Weighted Anderson clusters for the spin-½ Heisenberg three-leg ladder

Each cell n ∈ ℤ has spins aₙ, bₙ and cₙ of length ½ (ħ = 1), and

H = Σₙ [aₙ·aₙ₊₁ + bₙ·bₙ₊₁ + cₙ·cₙ₊₁ − aₙ·bₙ − bₙ·cₙ].

Bound the ground-state energy per cell, e, by sharing each coupling among its copies in a finite cluster, equally and then optimally.

Gaps and percentage ranges come from the printed, rounded bounds, and the ranges are rounded outwards (lower ends down, upper ends up).

If the translates of K add up to H, then e is at least K's lowest level. All bounds are verified and rounded outwards. On the consecutive sites a₁, b₁, c₁, a₂, b₂, c₂ (written a₁…c₂), equal shares give

K = a₁·a₂ + b₁·b₂ + c₁·c₂ − (1/2) (a₁·b₁ + a₂·b₂ + b₁·c₁ + b₂·c₂).

The sectors of K begin at −2.395 for total spin 0 (5 multiplets), −1.648 for 1 (9), −0.75 for 2 (5) and 0.25 for 3 (1). The lowest is a root of 64λ³ + 144λ² − 36λ − 33. So e ≥ −2.395.

On c₁…a₄, equal shares give

K = (1/2) (a₂·a₃ + a₃·a₄ + c₁·c₂ + c₂·c₃) + b₂·b₃ − (1/2) (a₂·b₂ + a₃·b₃ + b₂·c₂ + b₃·c₃).

The sectors of K begin at −1.9641 for total spin 0 (14 multiplets), −1.901 for 1 (28), −1.298 for 2 (20), −0.586 for 3 (7) and 0.25 for 4 (1). So e ≥ −1.965.

The lowest multiplet has ⟨a₂·a₃⟩ = −0.46 and ⟨a₃·a₄⟩ = −0.51; ⟨c₁·c₂⟩ = −0.51 and ⟨c₂·c₃⟩ = −0.46; ⟨a₂·b₂⟩ = 0.187 and ⟨a₃·b₃⟩ = 0.159; ⟨b₂·c₂⟩ = 0.159 and ⟨b₃·c₃⟩ = 0.187. To first order, moving part of a positive coupling to a copy with a higher mean, or of a negative coupling to a copy with a lower mean, raises the level. Optimizing and rounding gives

K = 0.5 a₂·a₃ + 0.5 a₃·a₄ + b₂·b₃ + 0.5 c₁·c₂ + 0.5 c₂·c₃ − a₃·b₃ − b₂·c₂.

The sectors of K begin at −1.947 for total spin 0, −1.917 for 1, −1.331 for 2, −0.622 for 3 and 0.25 for 4. So e ≥ −1.947.

Matrix-product states of bond dimension χ give e ≤ −1.362 (χ = 2), −1.545 (χ = 4), −1.614 (χ = 8), −1.625 (χ = 16), −1.632 (χ = 32) and −1.633 (χ = 48). For 11 of the 25 clusters tried, picked by their results, the table has the lower bound with equal shares, that level's total spin, and the bound with optimized shares. A gap is the distance to −1.633 as a fraction of |e| ≈ 1.633.

cluster | spins | states | equal shares | total spin | gap | optimized | gap | time
a₁…c₂ | 6 | 64 | −2.395 | 0 | 47% | −2.395 | 47% | 0.01 s
a₁…a₃ | 7 | 128 | −2.157 | ½ | 32% | −2.155 | 32% | 0.02 s
c₁…a₄ | 8 | 256 | −1.965 | 0 | 20% | −1.947 | 19% | 0.04 s
a₁…c₃ | 9 | 512 | −1.795 | 3/2 | 9.9% | −1.744 | 6.8% | 0.04 s
a₁…a₄ | 10 | 1024 | −1.803 | 1 | 10% | −1.740 | 6.6% | 0.2 s
b₁…b₄ | 10 | 1024 | −1.824 | 0 | 12% | −1.778 | 8.9% | 0.2 s
c₁…c₄ | 10 | 1024 | −1.803 | 1 | 10% | −1.740 | 6.6% | 0.2 s
a₁…b₄ | 11 | 2048 | −1.811 | ½ | 11% | −1.739 | 6.5% | 0.5 s
a₁…c₄ | 12 | 4096 | −1.831 | 0 | 12% | −1.734 | 6.2% | 0.8 s
a₁…a₅ | 13 | 8192 | −1.787 | ½ | 9.4% | −1.712 | 4.8% | 1 s
a₁…b₅ | 14 | 16384 | −1.758 | 1 | 7.7% | −1.694 | 3.7% | 3 s

So −1.694 ≤ e ≤ −1.633. The lower bound comes from the row a₁…b₅, whose shares are listed below. Optimized, a₁…c₃ already beats the −1.758 of 14 spins with equal shares. On a₁…b₄ optimizing gains 0.072. With the rest kept equal, reweighting aₙ·aₙ₊₁, bₙ·bₙ₊₁ and cₙ·cₙ₊₁ alone recovers 49% of the unrounded gain; aₙ·bₙ and bₙ·cₙ alone, 19% (separate gains need not add up).

On a₁…b₅, the rounded shares below, listed from left to right, prove e ≥ −1.694. At the optimum, some state of the lowest level gives all copies of a term one mean. The means are uncertified.

term | copies' means at equal shares | new shares | common mean at the optimum | trial state
aₙ·aₙ₊₁ | −0.53, −0.38, −0.38, −0.53 | 0.17, 0.36, 0.33, 0.14 | −0.434 | −0.414
bₙ·bₙ₊₁ | −0.50, −0.37, −0.37, −0.51 | 0.19, 0.37, 0.32, 0.12 | −0.410 | −0.394
cₙ·cₙ₊₁ | −0.58, −0.30, −0.59 | 0.23, 0.49, 0.28 | −0.459 | −0.414
aₙ·bₙ | 0.20, 0.18, 0.20, 0.18, 0.20 | 0.06, −0.39, −0.46, −0.26, 0.05 | 0.198 | 0.205
bₙ·cₙ | 0.19, 0.18, 0.18, 0.18 | 0.06, −0.46, −0.56, −0.04 | 0.193 | 0.205

The classical energy is −1.25, so fluctuations deepen it by 30.6 to 35.6%. Linear spin-wave theory gives −1.5753, above [−1.694, −1.633].

With coupling J on aₙ·bₙ and bₙ·cₙ, the cluster c₁…a₄ has these rounded best shares. The upper bounds use χ ≤ 16.

J | equal-share bound | shares of aₙ·aₙ₊₁ | cₙ·cₙ₊₁ | aₙ·bₙ | bₙ·cₙ | e ≥ | e ≤
−0.25 | −1.769 | 0.5, 0.5 | 0.5, 0.5 | 0, −0.25 | −0.25, 0 | −1.766 | −1.355
−0.5 | −1.816 | 0.5, 0.5 | 0.5, 0.5 | 0, −0.5 | −0.5, 0 | −1.808 | −1.434
−1.5 | −2.153 | 0.5, 0.5 | 0.5, 0.5 | 0.25, −1.75 | −1.75, 0.25 | −2.129 | −1.840
−2 | −2.362 | 0.5, 0.5 | 0.5, 0.5 | 0.25, −2.25 | −2.25, 0.25 | −2.334 | −2.067